The lowest σ level of OH⁸⁺ at R = 0.09, by local energies

In atomic units and in the 3D continuum, one electron has h = −∇²/2 − 8/r₁ − 1/r₂, with the two centres fixed 0.09 apart. Bound its lowest energy E.

Final and intermediate bounds are rounded outwards (lower ones down, upper ones up), with their coefficients and those of P rounded in the safe direction. Gaps come from the printed bounds.

1. The united atom. Giving the centres 8/9 and 1/9 of the kinetic energy makes h an average of two atoms of charge 9: E ≥ −9²/2 = −40.5.

2. Separation. Put ξ = (r₁ + r₂)/0.09, η = (r₂ − r₁)/0.09, x = (1 − η)/2 and ψ = (ξ + c)^σ·e^(βη − pξ)P(x), with σ = 0.81/(2p) − 1. Then hψ/ψ + 2p²/0.09² = (GP/P − f)/(2r₁r₂), where y = 1/(ξ + c),
f = σ[2pc + σ + 1 − 2(p(c² − 1) + cσ)y + (σ − 1)(c² − 1)y²] and GP = x(1 − x)(4(p² − β²)P + 4βP′ − P″) + (1 − 2x)((2β − 0.63)P − P′).
By Barta's inequality, P > 0 and GP ≥ P·max f prove that h is at least −2p²/R², with R the distance between the centres. P comes from the power series, and a polynomial is nonnegative on [0, 1] if its coefficients' running sums are.
At p = 0.3971, σ = 0.81/0.7942 − 1 ≈ 0.019894, and c = 0.98 gives f ≤ 0.03578 − 0.00015y + 0.00078y² ≤ 0.03591 for 0 < y ≤ 1/1.98.
With β = 0.25, P = 1 − 0.166x + 0.042x² has GP − 0.03591P = 0.00009 + 0.0022947x + 0.00791303576x² + 0.00611675712x³ − 0.01599165288x⁴, with running sums 0.00009, 0.0023847, 0.01029773576, 0.01641449288, 0.00042284.
So E ≥ −2·0.3971²/0.09² ≥ −38.9355.
At p = 0.3968, σ = 0.81/0.7936 − 1 ≈ 0.020665, and c = 0.98 gives f ≤ 0.03717 − 0.00018y + 0.00081y² ≤ 0.03729 for 0 < y ≤ 1/1.98.
With β = 0.25, P = 1 − 0.1673x + 0.0414x² + 0.0005x³ + 0.0009x⁴ has GP − 0.03729P = 0.00001 + 0.000288577x + 0.000234533392x² + 0.000244815352x³ + 0.004545579736x⁴ − 0.003214079616x⁵ − 0.000341820864x⁶, with running sums 0.00001, 0.000298577, 0.000533110392, 0.000777925744, 0.00532350548, 0.002109425864, 0.001767605.
So E ≥ −2·0.3968²/0.09² ≥ −38.8767.

3. A trial state. Take e^(−0.39ξ)Y with Y = 1 + 0.32η + 0.06η². The volume element is (ξ² − η²)dξ dη. So for charges Z₁ and Z₂ and a decay rate w in ξ, ⟨h⟩ = 2⟨w²(ξ² − 1) + (1 − η²)Y′²/Y² − R(Z₁ + Z₂)ξ − R(Z₁ − Z₂)η⟩/(R²⟨ξ² − η²⟩), with separate averages over ξ and η. The weight e^(−0.78ξ) on ξ > 1 gives ⟨ξ⟩ = 89/39 and ⟨ξ²⟩ = 10421/1521. Also
Y² = 1 + 0.64η + 0.2224η² + 0.0384η³ + 0.0036η⁴ and (1 − η²)Y′² = 0.1024 + 0.0768η − 0.088η² − 0.0768η³ − 0.0144η⁴.
The weight Y² has mean 40307/37500 on |η| < 1, and gives ⟨η⟩ = 8288/40307, ⟨η²⟩ ≈ 0.3519807 and ⟨(1 − η²)Y′²/Y²⟩ = 2632/40307. So
⟨h⟩ ≈ 2(0.39²·5.851414 + 0.06529883 − 0.81·2.282051 − 0.63·0.2056219)/(0.09²(6.851414 − 0.3519807)), and ⟨h⟩ ≤ −38.8525.

Result: −38.8767 ≤ E ≤ −38.8525. Relative to the trial state's total binding, 38.8525, the gaps are 4.2% (united atom), 0.21% (P of degree 2) and 0.062% (P of degree 4). Numerical separation gives −38.8549 (uncertified), 0.0218 above the lower bound and 0.0024 below the upper. At p = 0.3968, the best functions of ξ and η would have max f ≈ 0.037202 and min GP/P ≈ 0.037771 (uncertified), where the proof has 0.03729 for both.
With the centres' own energy 8/0.09, the total lies between 50.0121 and 50.0364, at least 82.0121 above the separated limit −32.

Second case. One electron has h = −∇²/2 − 8/r₁ − 1/r₂, with the two centres fixed 0.15 apart.

1. The united atom. As in the last case.

2. Separation. Put ξ = (r₁ + r₂)/0.15, η = (r₂ − r₁)/0.15, x = (1 − η)/2 and ψ = (ξ + c)^σ·e^(βη − pξ)P(x), with σ = 1.35/(2p) − 1. Then hψ/ψ + 2p²/0.15² = (GP/P − f)/(2r₁r₂), where y = 1/(ξ + c),
f = σ[2pc + σ + 1 − 2(p(c² − 1) + cσ)y + (σ − 1)(c² − 1)y²] and GP = x(1 − x)(4(p² − β²)P + 4βP′ − P″) + (1 − 2x)((2β − 1.05)P − P′).
At p = 0.653, σ = 1.35/1.306 − 1 ≈ 0.033691, and c = 1 gives f ≤ 0.0789 − 0.0022y ≤ 0.0789 for 0 < y ≤ 1/2.
With β = 0.4, P = 1 − 0.33x + 0.12x² has GP − 0.0789P = 0.0011 + 0.006173x + 0.01023612x² + 0.1555362x³ − 0.12787632x⁴, with running sums 0.0011, 0.007273, 0.01750912, 0.17304532, 0.045169.
So E ≥ −2·0.653²/0.15² ≥ −37.9031.
At p = 0.6508, σ = 1.35/1.3016 − 1 ≈ 0.037185, and c = 0.98 gives f ≤ 0.08600 − 0.00079y + 0.00142y² ≤ 0.086 for 0 < y ≤ 1/1.98.
With β = 0.5, P = 1 − 0.136x + 0.067x² + 0.014x³ has GP − 0.086P = 0.00065856x + 0.00471933184x² + 0.12971099968x³ − 0.11939061568x⁴ − 0.00971827584x⁵, with running sums 0, 0.00065856, 0.00537789184, 0.13508889152, 0.01569827584, 0.00598.
So E ≥ −2·0.6508²/0.15² ≥ −37.6481.
At p = 0.6497, σ = 1.35/1.2994 − 1 ≈ 0.038941, and c = 0.98 gives f ≤ 0.09005 − 0.00096y + 0.00149y² ≤ 0.09005 for 0 < y ≤ 1/1.98.
With β = 0.4, P = 1 − 0.3401x + 0.1099x² − 0.0064x³ + 0.0043x⁴ has GP − 0.09005P = 0.00005 + 0.000131365x + 0.000403578564x² + 0.000924482x³ + 0.017644171132x⁴ − 0.014151688148x⁵ − 0.004508293548x⁶, with running sums 0.00005, 0.000181365, 0.000584943564, 0.001509425564, 0.019153596696, 0.005001908548, 0.000493615.
So E ≥ −2·0.6497²/0.15² ≥ −37.5209.

3. A trial state. Take e^(−0.64ξ)Y with Y = 1 + 0.56η + 0.2η². The weight e^(−1.28ξ) on ξ > 1 gives ⟨ξ⟩ = 57/32 and ⟨ξ²⟩ = 1937/512. Also
Y² = 1 + 1.12η + 0.7136η² + 0.224η³ + 0.04η⁴ and (1 − η²)Y′² = 0.3136 + 0.448η − 0.1536η² − 0.448η³ − 0.16η⁴.
The weight Y² has mean 2336/1875 on |η| < 1, and gives ⟨η⟩ = 49/146, ⟨η²⟩ = 988/2555 and ⟨(1 − η²)Y′²/Y²⟩ = 27/146. So
⟨h⟩ ≈ 2(0.64²·2.783203 + 0.1849315 − 1.35·1.78125 − 1.05·0.3356164)/(0.15²(3.783203 − 0.3866928)), and ⟨h⟩ ≤ −37.4803.

Result: −37.5209 ≤ E ≤ −37.4803. Relative to the trial state's total binding, 37.4803, the gaps are 8.1% (united atom), 1.1% (P of degree 2), 0.45% (P of degree 3) and 0.11% (P of degree 4). Numerical separation gives −37.4987 (uncertified). At p = 0.6497, the best functions of ξ and η would have max f ≈ 0.089902 and min GP/P ≈ 0.090755 (uncertified), where the proof has 0.09005 for both.
With the centres' own energy 8/0.15, the total lies between 15.8124 and 15.8531, at least 47.8124 above the separated limit −32.

Third case. One electron has h = −∇²/2 − 8/r₁ − 1/r₂, with the two centres fixed 0.26 apart.

1. The united atom. As in the last case.

2. Separation. Put ξ = (r₁ + r₂)/0.26, η = (r₂ − r₁)/0.26, x = (1 − η)/2 and ψ = (ξ + c)^σ·e^(βη − pξ)P(x), with σ = 2.34/(2p) − 1. Then hψ/ψ + 2p²/0.26² = (GP/P − f)/(2r₁r₂), where y = 1/(ξ + c),
f = σ[2pc + σ + 1 − 2(p(c² − 1) + cσ)y + (σ − 1)(c² − 1)y²] and GP = x(1 − x)(4(p² − β²)P + 4βP′ − P″) + (1 − 2x)((2β − 1.82)P − P′).
At p = 1.106, σ = 2.34/2.212 − 1 ≈ 0.057866, and c = 0.98 gives f ≤ 0.1867 − 0.0014y + 0.0022y² ≤ 0.1867 for 0 < y ≤ 1/1.98.
With β = 0.8, P = 1 − 0.41x + 0.2x² has GP − 0.1867P = 0.0033 + 0.007691x + 0.24080896x² + 0.23109584x³ − 0.4665888x⁴, with running sums 0.0033, 0.010991, 0.25179996, 0.4828958, 0.016307.
So E ≥ −2·1.106²/0.26² ≥ −36.1905.
At p = 1.0994, σ = 2.34/2.1988 − 1 ≈ 0.064217, and c = 0.976 gives f ≤ 0.20616 − 0.00135y + 0.00285y² ≤ 0.20621 for 0 < y ≤ 1/1.976.
With β = 0.7, P = 1 − 0.62621x + 0.27526x² − 0.04744x³ + 0.02145x⁴ has GP − 0.20621P = 0.0000124041x + 0.0000762824576x² − 0.0000310610832x³ + 0.086781586812x⁴ − 0.0241824399984x⁵ − 0.061662774888x⁶, with running sums 0, 0.0000124041, 0.0000886865576, 0.0000576254744, 0.0868392122864, 0.062656772288, 0.0009939974.
So E ≥ −2·1.0994²/0.26² ≥ −35.7598.

3. A trial state. Take e^(−1.07ξ)Y with Y = 1 + 1.05η + 0.5η². The weight e^(−2.14ξ) on ξ > 1 gives ⟨ξ⟩ = 157/107 and ⟨ξ²⟩ = 27149/11449. Also
Y² = 1 + 2.1η + 2.1025η² + 1.05η³ + 0.25η⁴ and (1 − η²)Y′² = 1.1025 + 2.1η − 0.1025η² − 2.1η³ − η⁴.
The weight Y² has mean 2101/1200 on |η| < 1, and gives ⟨η⟩ = 1092/2101, ⟨η²⟩ = 33161/73535 and ⟨(1 − η²)Y′²/Y²⟩ = 1042/2101. So
⟨h⟩ ≈ 2(1.07²·1.371299 + 0.4959543 − 2.34·1.467290 − 1.82·0.5197525)/(0.26²(2.371299 − 0.4509553)), and ⟨h⟩ ≤ −35.6422.

Result: −35.7598 ≤ E ≤ −35.6422. Relative to the trial state's total binding, 35.6422, the gaps are 13.6% (united atom), 1.5% (P of degree 2) and 0.33% (P of degree 4). Numerical separation gives −35.7292 (uncertified). At p = 1.0994, the best functions of ξ and η would have max f ≈ 0.206099 and min GP/P ≈ 0.208063 (uncertified), where the proof has 0.20621 for both.
With the centres' own energy 8/0.26, the total lies between −4.9906 and −4.8729, at least 27.0094 above the separated limit −32.